Moment bounds for a linear bridge between two t₂g³ ions

The cluster has eight orbitals and 10 electrons, with model parameters in eV:
- ions A and B: orbitals xz, yz and xy at ε = −7.8, with xz raised by 1; U = 5, J = 0.8
- ligand L: orbitals x and y at ε = −6; U = 3, J = 0.6
Each atom has Σ εᵢnᵢ + U Σ nᵢ↑nᵢ↓, plus Kanamori's (U − 5J/2)nᵢnⱼ − 2J Sᵢ·Sⱼ + J(c†ᵢ↑c†ᵢ↓cⱼ↓cⱼ↑ + h.c.) for each pair of its orbitals. The hopping −t Σσ (c†ᵢσ cⱼσ + h.c.) has t = 0.5 for A(xz)–L(x), A(yz)–L(y), B(xz)–L(x) and B(yz)–L(y).

E(S) is this finite model's lowest energy with total spin S, measured from −41.2 eV, the rounded minimum without hopping. Do high-degree operators on single atoms or bilinears between atoms give the better lower bound?

Bounds are rounded outwards (lower ones down, upper ones up). Gaps and percentages come from the printed numbers, and those marked ≤ are rounded up.

Writing n(s) for n electrons with spin s, the interacting atoms have these lowest energies at and near their fillings:
- A and B: 2(0) at −11.4; 2(1) at −13; 3(1/2) at −12.681; 3(3/2) at −14.6; 4(0) at −9.6; 4(1) at −10.6
- L: 2(0) at −9.6; 2(1) at −10.8; 3(1/2) at −12; 4(0) at −12

Without hopping, a lowest state has 3(3/2) on A, 4(0) on L and 3(3/2) on B, at −14.6 − 12 − 14.6. With it, numerical eigenvectors give E(0) ≤ −0.22333, E(1) ≤ −0.22250, E(2) ≤ −0.22086 and E(3) ≤ −0.2183. For certified lower bounds we minimize ⟨H⟩ over symmetric moments that make ⟨X†Y⟩ positive semidefinite for X and Y in one list for the whole cluster, in a state annihilated by Σnᵢ − 10, by the total Sᶻ − S and S⁺, and by operators that lead to an impossible sector. The list always has 1, c, c† and the bilinears within each atom.

One route adds the bilinears between atoms, which gives the D, Q and G conditions. The other makes each interacting atom's density matrix positive, and adds the spin-½ parts of its cubic operators c†cc and quintic ones c†c†ccc, with adjoints, in which just one orbital, a hopping one, appears an odd number of times. For example, with A's orbitals numbered in order, the commutator of c₁↑ with that atom's energy is −6.8c₁↑ + 5n₁↓c₁↑ + 2.6n₂↑c₁↑ + 3.4n₂↓c₁↑ − 0.8S⁻₂c₁↓ + 0.8c†₁↓c₂↓c₂↑ + 2.6n₃↑c₁↑ + 3.4n₃↓c₁↑ − 0.8S⁻₃c₁↓ + 0.8c†₁↓c₃↓c₃↑. Spin dressing adds Sᶻc↑ + S⁻c↓, with an ion's spin and another atom's hopping electron.

constraints | moments for each S | seconds | E(0) ≥ | E(1) ≥ | E(2) ≥ | gap/|E(0)|
atomic density matrices | 106, 213, 213 | 0.9 | −0.486 | −0.417 | −0.329 | 118%
those + cubic | 254, 509, 509 | 2.3 | −0.2414 | −0.2393 | −0.2313 | 8.1%
those + cubic + quintic | 1344, 2689, 2689 | 64 | −0.2394 | −0.2380 | −0.2304 | 7.2%
DQG | 158, 366, 366 | 1.1 | −0.2248 | −0.22346 | −0.22106 | 0.66%
DQG + atomic density matrices | 190, 431, 431 | 2.6 | −0.2248 | −0.22345 | −0.22106 | 0.66%
both routes | 1392, 2835, 2835 | 58 | −0.22400 | −0.22330 | −0.22105 | 0.30%
both + spin dressing | 1573, 3242, 3242 | 89 | −0.22356 | −0.22279 | −0.22100 | 0.10%

For the singlet, which hopping takes down to −0.223 eV, the atomic route leaves 11 times the gap that DQG does. The trial states put the triplet 0.83 meV above the singlet, and the table proves at least 0.54 meV. These are some uncertified optimal moments for S = 0, each rounded on its own, where a hop is Σσ (c†c + h.c.).

mean of | first row | with cubic | DQG | last row | trial state, symmetrized
electrons in A(xz) | 1.000 | 1.005 | 1.010 | 1.010 | 1.010
electrons in A(yz) | 1.023 | 1.024 | 1.015 | 1.015 | 1.015
electrons in A(xy) | 1.034 | 1.000 | 1.000 | 1.000 | 1.000
electrons in L(x) | 1.943 | 1.974 | 1.980 | 1.981 | 1.981
electrons in L(y) | 1.943 | 1.969 | 1.970 | 1.970 | 1.970
spin squared on A | 3.650 | 3.697 | 3.705 | 3.706 | 3.706
hop A(xz)–L(x) | 0.471 | 0.232 | 0.200 | 0.198 | 0.198
hop A(yz)–L(y) | 0.471 | 0.254 | 0.249 | 0.246 | 0.246
spin product of A and B | −3.607 | −3.676 | −3.687 | −3.688 | −3.688

Scaling every hopping changes the comparison as follows.

S | factor | E(S) ≤ | with cubic | gap | DQG | gap
0 | 0.25 | −0.014055 | −0.01497 | 6.5% | −0.014063 | ≤0.06%
0 | 0.5 | −0.056142 | −0.0600 | 6.9% | −0.056241 | 0.18%
0 | 2 | −0.8758 | −0.9745 | 11% | −0.8926 | 1.9%
0 | 4 | −3.3153 | −3.776 | 14% | −3.448 | 4.0%
1 | 0.25 | −0.014052 | −0.01489 | 6.0% | −0.014057 | ≤0.04%
1 | 0.5 | −0.056088 | −0.0597 | 6.4% | −0.056152 | 0.11%
1 | 2 | −0.8651 | −0.9613 | 11% | −0.8767 | 1.3%
1 | 4 | −3.2183 | −3.702 | 15% | −3.3139 | 3.0%
2 | 0.25 | −0.014045 | −0.01451 | 3.3% | −0.014047 | ≤0.02%
2 | 0.5 | −0.055979 | −0.0580 | 3.6% | −0.055994 | ≤0.03%
2 | 2 | −0.8434 | −0.9123 | 8.2% | −0.8457 | 0.27%
2 | 4 | −3.0018 | −3.380 | 13% | −3.0135 | 0.39%